Squares of spin sums for a Heisenberg magnet on a graph of six sites and seven bonds

Site i has spin sᵢ and spin vector Sᵢ (ħ = 1). Enclose the lowest eigenvalue E₀ of
  (a) H = 2S₁·S₂ + S₁·S₃ + S₂·S₃ + S₃·S₄ + 2S₃·S₅ + S₄·S₆ + 4S₅·S₆, with all spins 7/2
  (b) H = 2S₁·S₂ + S₁·S₃ + S₂·S₃ + 2S₃·S₄ + 2S₃·S₅ + S₄·S₆ + S₅·S₆, with all spins 5/2
  (c) H = S₁·S₂ + 2S₁·S₃ + 2S₂·S₃ + 2S₃·S₄ + 2S₃·S₅ + 2S₄·S₆ + 2S₅·S₆, with all spins 2

Bounds are rounded outwards (lower ones down, upper ones up). Percentages come from the rounded numbers as printed, and those for product states are rounded up.

(a) Each Sᵢ² is a number, so any diagonal may be added to the matrix of couplings. The diagonal (2, 2, 7/2, 2, 6, 5) makes it positive semidefinite:
  2H + 2S₁² + 2S₂² + (7/2)S₃² + 2S₄² + 6S₅² + 5S₆² = (1/2)(2S₁ + 2S₂ + S₃)² + (1/2)(S₃ + 2S₄ + S₆)² + (2/3)(S₃ + 3S₅ + 2S₆)² + (11/6)(S₃ − S₆)².
So E₀ ≥ −[2·(63/4) + 2·(63/4) + (7/2)·(63/4) + 2·(63/4) + 6·(63/4) + 5·(63/4)]/2 = −2583/16 = −161.4375. Not every square can vanish:
  (2S₁ + 2S₂ + S₃)² ≥ 15/4. With A = S₁ + S₂ and B = S₃ it equals 2(A + B)² + 2A² − B², which is least when A + B, A and B have the spins 3/2, 2 and 7/2.
  (S₃ + 2S₄ + S₆)² ≥ 7. With A = S₃ + S₆ and B = S₄ it equals 2(A + B)² − A² + 2B², which is least when the spins are 5/2, 6 and 7/2.
  (S₃ − S₆)² ≥ 7. With A = S₃ and B = S₆ it equals −(A + B)² + 2A² + 2B², which is least when the spins are 7, 7/2 and 7/2.
This adds [(1/2)·(15/4) + (1/2)·7 + (11/6)·7]/2, and E₀ ≥ −457/3 ≥ −152.3334.

For an upper bound, take coherent spins in a plane, with sites 1 to 6 at 0°, 210°, 120°, 300°, 300°, 120°. Each bond gives its coupling times sᵢsⱼ times a cosine. Leaving out any zeros, ⟨H⟩ = (49/2)·(−√3/2) + (49/4)·(−1/2) + (49/4)·(−1) + (49/2)·(−1) + (49/4)·(−1) + 49·(−1) = −833/8 − 49√3/4 ≤ −125.3426. For classical vectors of lengths sᵢ the same identity gives H ≥ −2009/16, so no product state is more than 0.2% deeper.

To do better, take the state with
  S₄ + S₅ (spin 7) and S₃ + S₆ (spin 7) coupled to spin 0, with scalar product −56
  the singlet S₁·S₂ = −63/4
In a group of sites at its largest spin p, Sᵢ acts as sᵢ/p times the group's spin, and an inner bond gives sᵢsⱼ. A bond between separate factors of the state gives ⟨Sᵢᶻ⟩⟨Sⱼᶻ⟩. This gives ⟨H⟩ = 2·(−63/4) − 14 + 2·(−14) − 14 + 4·(−14) = −287/2 = −143.5.

Hence −152.3334 ≤ E₀ ≤ −143.5, a gap of 6.2% of the trial energy's depth below the spectrum's mean (at 0).

(b) The diagonal (2, 2, 9/2, 3, 3, 2) makes the couplings positive semidefinite:
  2H + 2S₁² + 2S₂² + (9/2)S₃² + 3S₄² + 3S₅² + 2S₆² = (1/2)(2S₁ + 2S₂ + S₃)² + (2S₃ + S₄ + S₅)² + (1/2)(2S₄ − S₅ + S₆)² + (3/2)(S₅ + S₆)².
So E₀ ≥ −[2·(35/4) + 2·(35/4) + (9/2)·(35/4) + 3·(35/4) + 3·(35/4) + 2·(35/4)]/2 = −1155/16 = −72.1875. Also
  (2S₁ + 2S₂ + S₃)² ≥ 11/4. With A = S₁ + S₂ and B = S₃ it equals 2(A + B)² + 2A² − B², which is least when the spins are 3/2, 1 and 5/2.
  (2S₃ + S₄ + S₅)² ≥ 5. With A = S₃ and B = S₄ + S₅ it equals 2(A + B)² + 2A² − B², which is least when the spins are 3/2, 5/2 and 4.
This adds [(1/2)·(11/4) + 5]/2, and E₀ ≥ −69.

For an upper bound, take coherent spins in a plane, with sites 1 to 6 at 0°, 210°, 90°, 270°, 270°, 90°. Then ⟨H⟩ = (25/2)·(−√3/2) + (25/4)·(−1/2) + (25/2)·(−1) + (25/2)·(−1) + (25/4)·(−1) + (25/4)·(−1) = −325/8 − 25√3/4 ≤ −51.4503. For classical vectors the same identity gives H ≥ −825/16, so no product state is more than 0.3% deeper.

To do better, take the state with
  S₄ + S₅ (spin 5) and S₃ + S₆ (spin 5) coupled to spin 0, with scalar product −30
  the singlet S₁·S₂ = −35/4
This gives ⟨H⟩ = 2·(−35/4) + 2·(−15/2) + 2·(−15/2) − 15/2 − 15/2 = −125/2 = −62.5.

Hence −69 ≤ E₀ ≤ −62.5, a gap of 10% of the trial energy's depth below the spectrum's mean (at 0).

(c) The diagonal (1, 1, 8, 4, 4, 4) makes the couplings positive semidefinite:
  2H + S₁² + S₂² + 8S₃² + 4S₄² + 4S₅² + 4S₆² = (S₁ + S₂ + 2S₃)² + (2S₃ + S₄ + S₅)² + (S₄ + S₅ + 2S₆)² + 2(S₄ − S₅)².
So E₀ ≥ −[6 + 6 + 8·6 + 4·6 + 4·6 + 4·6]/2 = −66. Also
  (S₁ + S₂ + 2S₃)² ≥ 4. With A = S₁ + S₂ and B = S₃ it equals 2(A + B)² − A² + 2B², which is least when the spins are 1, 3 and 2.
  (2S₃ + S₄ + S₅)² ≥ 4. With A = S₃ and B = S₄ + S₅ it equals 2(A + B)² + 2A² − B², which is least when the spins are 1, 2 and 3.
  (S₄ + S₅ + 2S₆)² ≥ 4. With A = S₄ + S₅ and B = S₆ it equals 2(A + B)² − A² + 2B², which is least when the spins are 1, 3 and 2.
  (S₄ − S₅)² ≥ 4. With A = S₄ and B = S₅ it equals −(A + B)² + 2A² + 2B², which is least when the spins are 4, 2 and 2.
This adds [4 + 4 + 4 + 2·4]/2, and E₀ ≥ −56.

For an upper bound, take coherent spins in a plane, with sites 1 to 6 at 0°, 0°, 180°, 0°, 0°, 180°. Then ⟨H⟩ = 4 + 8·(−1) + 8·(−1) + 8·(−1) + 8·(−1) + 8·(−1) + 8·(−1) = −44. For classical vectors the same identity gives H ≥ −44, so this is a classical ground state.

To do better, take the state with
  S₁ + S₂ + S₄ + S₅ (spin 8) and S₃ + S₆ (spin 4) coupled to spin 4 up, with scalar product −36 and ⟨S₁ᶻ⟩ = ⟨S₂ᶻ⟩ = ⟨S₄ᶻ⟩ = ⟨S₅ᶻ⟩ = 9/5, ⟨S₃ᶻ⟩ = ⟨S₆ᶻ⟩ = −8/5
The moments follow from a rule: if spins p and q are coupled to total spin S with Sᶻ = S, the first has the mean z component [S(S+1) + p(p+1) − q(q+1)]/(2S + 2). This gives ⟨H⟩ = 4 + 2·(−9/2) + 2·(−9/2) + 2·(−9/2) + 2·(−9/2) + 2·(−9/2) + 2·(−9/2) = −50.

Hence −56 ≤ E₀ ≤ −50, a gap of 12% of the trial energy's depth below the spectrum's mean (at 0). Numerically (uncertified) E₀ ≈ −51.2645, so the lower bound has 79% of the slack.